Order of two Bloch levels at M in a hexagonal lattice with space group P6̄2c

A particle in the infinite continuum has H = −∇² + V, with

V = 0.3 C₁ − 0.3 C₂
C₁ = [sin x − sin y − sin(x − y)] sin z
C₂ = sin(2x − y) − sin(x − 2y) − sin(x + y)

The coordinates are the phases bᵢ·r of the cell's reciprocal basis, so ∇² = ∂x² + ∂x∂y + ∂y² + 0.5∂z², with energies in units of ħ²b₁²/2m. Reciprocal vectors G = (h, j, l) have integer entries, and |G|² = h² + hj + j² + 0.5l².

At Bloch vector k = (1/2, 0, 0), sector A is even under (x, y, z) → (x, y, −z + π), and odd under (−x, −x + y, z + π). Sector B is even under (−x, −x + y, z + π) and (x, y, −z + π). Bound their lowest levels, E_A and E_B, and Δ = E_B − E_A.

Bounds are rounded outwards (lower ones down, upper ones up), and each term in a sum's upper bound is rounded up. Percentages, and bounds on Δ for this V, come from the printed numbers.

Term by term V ≥ −(0.3×3 + 0.3×3) = −1.8, and subdividing the cell proves V ≥ v = −0.874.

Sector A has symmetrized waves of kinetic energy 0.25, 0.75, 1.25, …, of which eight are needed.

function | kinetic energy t | mean square
f₁ = sin(x/2) | 0.25 | 1/2
f₂ = cos(x/2) sin z | 0.75 | 1/4
f₃ = cos(x/2 − y) sin z | 1.25 | 1/4
f₄ = cos(3x/2 − y) − cos(x/2 + y) | 1.75 | 1
f₅ = cos(3x/2 − y) sin z + cos(x/2 + y) sin z | 2.25 | 1/2
f₆ = cos(3x/2) sin z | 2.75 | 1/4
f₇ = cos(3x/2 − 2y) − cos(x/2 − 2y) | 3.25 | 1
f₈ = cos(5x/2 − y) − cos(3x/2 + y) | 4.75 | 1

C₁f₁ = (1/2) f₂ − f₃ + (1/2) f₅ − (1/2) f₆
C₂f₁ = (1/2) f₄ + (1/2) f₇ − (1/2) f₈
Vf₁ = 0.15 f₂ − 0.3 f₃ − 0.15 f₄ + 0.15 f₅ − 0.15 f₆ − 0.15 f₇ + 0.15 f₈

So f₁ has energy θ = 0.25, and squared couplings (after normalization) w₂ = 0.15²/2 = 0.01125, w₃ = 0.3²/2 = 0.045, w₄ = 0.15²×2 = 0.045, w₅ = 0.15² = 0.0225, w₆ = 0.15²/2 = 0.01125, w₇ = 0.15²×2 = 0.045 and w₈ = 0.15²×2 = 0.045. Orthogonal to f₁, H ≥ t + v ≥ 0.75 − 0.874 = −0.124. By the Schur complement, any E below −0.124 with Σ w/(t + v − E) ≤ θ − E is a lower bound. At E = −0.18 the sum is 0.01125/0.056 + 0.045/0.556 + 0.045/1.056 + 0.0225/1.556 + 0.01125/2.056 + 0.045/2.556 + 0.045/4.056 ≤ 0.201 + 0.081 + 0.043 + 0.015 + 0.006 + 0.018 + 0.012 = 0.376, and θ − E = 0.43, so E_A ≥ −0.18. Temple's inequality gives nothing from f₁, since −0.124, the bound on the sector's second level, doesn't exceed θ. V averages 0 in f₃, so f₁ + u f₃ has energy (0.25 − 0.3 u + 0.625 u²)/(1 + 0.5 u²), and u = 0.29 gives E_A ≤ 0.21.

Sector B starts at t = 0.25, 0.75, 0.75, …, of which seven are needed.

function | t | mean square
g₁ = cos(x/2) | 0.25 | 1/2
g₂ = sin(x/2) sin z | 0.75 | 1/4
g₃ = sin(3x/2 − y) − sin(x/2 + y) | 1.75 | 1
g₄ = sin(3x/2 − y) sin z + sin(x/2 + y) sin z | 2.25 | 1/2
g₅ = sin(3x/2) sin z | 2.75 | 1/4
g₆ = sin(3x/2 − 2y) + sin(x/2 − 2y) | 3.25 | 1
g₇ = sin(5x/2 − y) − sin(3x/2 + y) | 4.75 | 1

C₁g₁ = (1/2) g₂ − (1/2) g₄ + (1/2) g₅
C₂g₁ = (1/2) g₃ − (1/2) g₆ + (1/2) g₇
Vg₁ = 0.15 g₂ − 0.15 g₃ − 0.15 g₄ + 0.15 g₅ + 0.15 g₆ − 0.15 g₇

Here θ = 0.25, and w₂ = 0.15²/2 = 0.01125, w₃ = 0.15²×2 = 0.045, w₄ = 0.15² = 0.0225, w₅ = 0.15²/2 = 0.01125, w₆ = 0.15²×2 = 0.045 and w₇ = 0.15²×2 = 0.045. E must stay below 0.75 − 0.874 = −0.124. At E = −0.16 the sum is 0.01125/0.036 + 0.045/1.036 + 0.0225/1.536 + 0.01125/2.036 + 0.045/2.536 + 0.045/4.036 ≤ 0.313 + 0.044 + 0.015 + 0.006 + 0.018 + 0.012 = 0.408, and θ − E = 0.41, so E_B ≥ −0.16. Temple fails, as −0.124 ≤ θ. V averages 0 in g₃, so g₁ + u g₃ has energy (0.25 − 0.6 u + 3.5 u²)/(1 + 2 u²), and u = 0.098 gives E_B ≤ 0.23.

So far −0.37 ≤ Δ ≤ 0.41, which leaves the order open. Now let P project on a sector's n functions of least kinetic energy, listed above or not. Ritz's upper bound ignores the rest. Schur's lower bound keeps the couplings to them, but lowers V to −0.874 among them. Aronszajn's lowers W = V + 0.874 ≥ 0 to WP(PWP)⁻¹PW, and also bounds the second level, which Temple's inequality needs.

sector | n | Ritz (upper) | Schur | Aronszajn | Temple | (upper − best lower)/splitting | time
A | 1 | 0.25 | −0.17 | −0.15 | no bound | 1199% | 6 ms
A | 4 | 0.187 | 0.074 | 0.090 | −0.218 | 291% | 6 ms
A | 10 | 0.149 | 0.111 | 0.113 | −0.050 | 108% | 6 ms
A | 29 | 0.1219 | 0.1207 | 0.1208 | 0.1099 | 3.3% | 9 ms
A | 64 | 0.120988 | 0.120918 | 0.120919 | 0.119713 | 0.21% | 27 ms
A | 141 | 0.12092396 | 0.12092376 | 0.12092376 | 0.12091764 | 0.00060% | 42 ms
B | 1 | 0.25 | −0.16 | −0.15 | no bound | 1199% | 5 ms
B | 4 | 0.23 | 0.10 | 0.12 | −0.60 | 330% | 5 ms
B | 10 | 0.184 | 0.144 | 0.147 | −0.203 | 111% | 5 ms
B | 23 | 0.1558 | 0.1540 | 0.1541 | 0.1276 | 5.1% | 7 ms
B | 54 | 0.15443 | 0.15427 | 0.15428 | 0.14983 | 0.45% | 14 ms
B | 126 | 0.15429292 | 0.15429255 | 0.15429256 | 0.15427298 | 0.0011% | 43 ms

Hence 0.03336860 ≤ Δ ≤ 0.03336916, and A is lower. Among all the levels at this k (uncertified), E_A is band 1 and E_B is band 2.

First-order perturbation theory gives Δ = 0, missing the splitting. Second order gives 0.25 − 0.01125/0.5 − 0.045/1 − 0.045/1.5 − 0.0225/2 − 0.01125/2.5 − 0.045/3 − 0.045/4.5 ≈ 0.11175 for A, which is provably too low, by about 27% of |Δ|. For B it gives 0.25 − 0.01125/0.5 − 0.045/1.5 − 0.0225/2 − 0.01125/2.5 − 0.045/3 − 0.045/4.5 ≈ 0.15675, which is provably too high, by about 7.4% of |Δ|.

With λV in place of V, the two unrounded second-order sums predict Δ ≈ 0.045 λ².

λ | predicted | certified Δ
−1 | 0.0450 | [0.0333, 0.0334]
0.25 | 0.00281 | [0.00275, 0.00276]
0.5 | 0.0113 | [0.0104, 0.0105]
1 | 0.0450 | [0.0333, 0.0334]
2 | 0.180 | [0.0604, 0.0605]
4 | 0.720 | [0.0474, 0.0475]